Cluster expansion of a lattice gas on the Lieb lattice: how to share the energy among clusters

The infinite Lieb lattice consists of the integer points (x, y) with no odd coordinate (type A) or one (type B), with metric R² = x² + y². Each site has an occupation n = 0 or 1, and H = Σ V nᵢnⱼ + Σ W nᵢnⱼnₖ − Σ μ nᵢ, counting each pair once, with couplings labelled by symmetry class. W acts on every image of the right triangle (0,0), (1,0), (0,1) (4/3 per site).

class | R² | example | pairs per site
1 | 1 | (0,0) to (1,0), A–B | 4/3
2 | 2 | (1,0) to (0,1), B–B | 4/3

Bound the ground-state energy per site, E₀, for (V₁, V₂, W, μ) = (6, 3, 2, 16), (−3, 3, 1, 8) and (4, 3, −2, 2).

With spatial averages θ = ⟨n⟩, P = ⟨nᵢnⱼ⟩ and T = ⟨nᵢnⱼnₖ⟩, the energy per site is E = (4/3)V₁P₁ + (4/3)V₂P₂ + (4/3)WT − (1/3)μθ_A − (2/3)μθ_B. If a cluster's energy ε averages to E over its symmetry images, then E₀ ≥ min ε. Equal shares divide each coefficient by the number of such terms in the cluster. Optimized shares, from a linear program, move weight between terms that are congruent under the lattice's symmetries. Consistent marginals also allow differences of congruent products that are not in H, which average to zero too. Every bound is checked exactly on all states. The clusters need not be nested, and a site's letter also stands for its value.

sites | cluster | terms in θ_A, θ_B, P₁, P₂, T | states up to symmetry
5 | a (0,−1), b (−1,0), c (0,0), d (1,0), e (0,1) | 1, 4, 4, 4, 4 | 12
6 | a (0,0), b (1,0), c (0,1), d (2,1), e (1,2), f (2,2) | 2, 4, 4, 4, 2 | 24
8 | a (0,0), b (1,0), c (2,0), d (0,1), e (2,1), f (0,2), g (1,2), k (2,2) | 4, 4, 8, 4, 4 | 51
9 | a (0,−1), b (2,−1), c (−1,0), d (0,0), e (1,0), f (2,0), g (3,0), k (0,1), l (2,1) | 2, 7, 8, 8, 8 | 176
11 | a (1,−2), b (0,−1), c (2,−1), d (−1,0), e (0,0), f (1,0), g (2,0), k (3,0), l (0,1), m (2,1), o (1,2) | 2, 9, 8, 12, 8 | 624

The 5-site cluster can be checked by hand. The table below lists its states up to symmetry, with their sums of the terms in θ_A, θ_B, P₁, P₂, T, and their energies.
For (6, 3, 2, 16), equal shares for (θ_A, θ_B, P₁, P₂, T) are (−16/3, −8/3, 2, 1, 2/3), which gives ε₁ ≥ −20/3.
For (−3, 3, 1, 8), equal shares are (−8/3, −4/3, −1, 1, 1/3), which gives ε₂ ≥ −22/3.
For (4, 3, −2, 2), equal shares are (−2/3, −1/3, 4/3, 1, −2/3), which gives ε₃ ≥ −2/3.

abcde | sums of its terms | 3ε₁ | 3ε₂ | 3ε₃
00000 | 0, 0, 0, 0, 0 | 0 | 0 | 0
00001 | 0, 1, 0, 0, 0 | −8 | −4 | −1
00011 | 0, 2, 0, 1, 0 | −13 | −5 | 1
00100 | 1, 0, 0, 0, 0 | −16 | −8 | −2
00101 | 1, 1, 1, 0, 0 | −18 | −15 | 1
00111 | 1, 2, 2, 1, 1 | −15 | −18 | 5
01010 | 0, 2, 0, 0, 0 | −16 | −8 | −2
01011 | 0, 3, 0, 2, 0 | −18 | −6 | 3
01110 | 1, 2, 2, 0, 0 | −20 | −22 | 4
01111 | 1, 3, 3, 2, 2 | −12 | −21 | 9
11011 | 0, 4, 0, 4, 0 | −20 | −4 | 8
11111 | 1, 4, 4, 4, 4 | −4 | −20 | 14

For (6, 3, 2, 16), take vacancies on type A and particles on type B. Its moments (θ_A, θ_B, P₁, P₂, T) are (0, 1, 0, 1, 0), so E₀ ≤ −20/3. The table gives a lowest state of each cluster under equal shares, and its lower bounds. Gaps, in brackets, are relative to the ordering energy (a uniformly random configuration’s energy minus this one’s), −14/3 + 20/3 = 2. Consistent marginals gain nothing over optimized shares on these clusters. An entry “same” repeats the bound to its left.

sites | lowest state | equal | optimized
5 | 01110 | −20/3 | same
6 | 011001 | −7 (17%) | −20/3
8 | 01011010 | −20/3 | same
9 | 110101011 | −52/7 (38%) | −20/3
11 | 10011011001 | −218/27 (70%) | −20/3

So E₀ = −20/3. On 6 sites equal shares pick 011001, which, averaged over the cluster's symmetries, gives ⟨bd⟩ = 0 but ⟨bc⟩ = 1/2, although these are congruent.

For (−3, 3, 1, 8), take vacancies only where y ≡ 1 mod 2 (3-site cell). Its moments are (1, 1/2, 1/2, 0, 0), so E₀ ≤ −22/3. Gaps, in brackets, are relative to the ordering energy, −23/6 + 22/3 = 7/2. Consistent marginals gain nothing over optimized shares on these clusters.

sites | lowest state | equal | optimized
5 | 01110 | −22/3 | same
6 | 101101 | −22/3 | same
8 | 10111101 | −22/3 | same
9 | 110101011 | −54/7 (11%) | −22/3
11 | 10011111001 | −206/27 (8.5%) | −22/3

So E₀ = −22/3. On 9 sites equal shares pick 110101011, which gives ⟨de⟩ = 0 but ⟨ad⟩ = 1.

For (4, 3, −2, 2), take particles only where y ≡ 1 mod 2 (3-site cell). Its moments are (0, 1/2, 0, 0, 0), so E₀ ≤ −2/3. Gaps, in brackets, are relative to the ordering energy, 1 + 2/3 = 5/3. Consistent marginals gain nothing over optimized shares on these clusters.

sites | lowest state | equal | optimized
5 | 00100 | −2/3 | same
6 | 001001 | −2/3 | same
8 | 00011000 | −2/3 | same
9 | 110000011 | −16/21 (5.7%) | −2/3
11 | 10001010001 | −26/27 (18%) | −2/3

So E₀ = −2/3. On 9 sites equal shares pick 110000011, which gives ⟨c⟩ = 0 but ⟨a⟩ = 1.

The linear programs for the two largest clusters took 0.08 s on 9 sites and 0.2 s on 11 sites.